Closed-walk bounds for the Γ-matrix Kitaev model on a bond-depleted simple cubic lattice, K = (1, 1, 1, 1)

Spins 3/2, each with five anticommuting Hermitian matrices Γ that square to 1, sit on an infinite simple cubic lattice with 1/3 of its bonds removed. Its 3D cell has eight sites (A1 to A4, B1, B2, C1, C2), and B1(1,0,0) is B1 shifted by (1,0,0) cells. Each cell's 16 bonds form four symmetry classes:
class 1, K₁ = 1: A1–B1(1,0,0), A2–B1, A3–B2, A4–B2 (making three-site paths)
class 2, K₂ = 1: A1–B1, A2–B1(−1,0,0), A3–B2(1,0,0), A4–B2(1,0,0) (making three-site paths)
class 3, K₃ = 1: A1–C2(0,1,1), A2–C1, A3–C1, A4–C2(0,−1,0) (making three-site paths)
class 4, K₄ = 1: A1–C1(0,1,0), A2–C2(−1,0,1), A3–C2, A4–C1(1,−1,0) (making three-site paths)
A site uses a different Γ for each of its bonds in H = Σ K ΓᵢΓⱼ. Bound the ground-state energy per site, e, without assuming a flux sector.

Bounds are rounded outwards (lower ones down, upper ones up), and any percentage after “over” down. Gaps come from the printed bounds.

Kitaev's mapping turns H into free Majorana fermions with conserved bond signs uᵢⱼ = −uⱼᵢ = ±1. For the best signs, e = −⟨|ε|⟩/2, averaged over the eigenvalues ε of Mᵢⱼ = iKuᵢⱼ. Row sums show |ε| ≤ 4. The moments μₙ = ⟨εⁿ⟩ count closed walks, and odd loops cancel against their reverses. Let w₁, w₂ be the mean product of iu around these loops, from −1 (π flux) to 1:
w₁: A3–B2–A4–B2(1,0,0), two squares a cell
w₂: A3–C2–A4(0,1,0)–C1(1,0,0)–A3(1,0,0)–B2(1,0,0), four hexagons a cell
With ΣK² = 4 at A1, 4 at B1 and 4 at C1,
  μ₂ = 4
  μ₄ = 28 + 2w₁
  μ₆ = 232 + 36w₁ + 6w₂
  μ₈ = 2094 + 504w₁ + 144w₂ + 92v
where −1 ≤ v ≤ 1 averages the 44 further loops a cell that 8 steps can trace.

Cauchy–Schwarz gives e ≥ −√μ₂/2 ≥ −1.0000. An even polynomial that touches t = |ε| from above at 3/2 and 3 uses more:
  8019 + 6075t² − 432t⁴ + 16t⁶ − 13122t = (2t − 3)²(t − 3)²(99 + 36t + 4t²) ≥ 0.
Averaging gives 13122⟨|ε|⟩ ≤ 23935 − 288w₁ + 96w₂, which is at most 24319, at w₁ = −1 and w₂ = 1. So e ≥ −24319/26244 > −0.9267.

For a trial sector, take u = 1 along each bond as listed, but −1 on A1–B1(1,0,0), A2–B1, A4–B2, A1–C2(0,1,1), A3–C2, A4–C1(1,−1,0), A3(0,0,1)–B2(0,0,1) and A3(0,0,1)–C1(0,0,1), repeated by (2,0,0), (1,0,1) and (0,1,0). Then w₁ = −1 and w₂ = 1, and this sector has μ₄ = 26 and μ₆ = 202. Hölder's inequality gives e ≤ −√(μ₂³/μ₄)/2 ≤ −0.7844, and polynomials under |ε| of degree 8, 12 and 32 give −0.8737, −0.8971 and −0.9099. An uncertified band sum is −0.9104.

Any even polynomial above |ε| on [0, 4] bounds e from below once every loop is given its worst flux. A linear program picks one of each degree, and Sturm's theorem checks it. An entry keeps the bound of an earlier polynomial, of the same or a lower degree, where that is higher. The last two columns describe the uncertified optimum, and like the gap they use the loop relations.
degree | loop types | e ≥ | with loop relations | relative gap to −0.9099 | touches at t | w₁, w₂
2 | 0 | −1.0000 | −1.0000 | 9.9% | 2.0 | –
4 | 1 | −0.9619 | −0.9619 | 5.7% | 1.8, 4.0 | −1
6 | 2 | −0.9239 | −0.9239 | 1.5% | 1.3, 2.9 | −1, 1
8 | 17 | −0.9236 | −0.9209 | 1.2% | 1.2, 2.8, 4.0 | −1, 1
10 | 49 | −0.9213 | −0.9135 | 0.40% | 1.0, 2.0, 3.0 | −1.00, 1
12 | 280 | −0.9213 | −0.9130 | 0.34% | 0.9, 2.0, 3.0, 4.0 | −1, 1
The 6926 loop relations at degree 12 are among the linear inequalities that follow when two loops' signs fix that of a third.

The best lower bound is the table's entry for degree 12 with loop relations, from a separate polynomial that isn't printed. So −0.9130 ≤ e ≤ −0.9099. At degree 12 with the loop relations, w₁ ≥ −0.77 would force e ≥ −0.9097, so over 88% of those squares have π flux; and w₂ ≤ 0.61 would force e ≥ −0.9097, so over 80% of those hexagons have zero flux.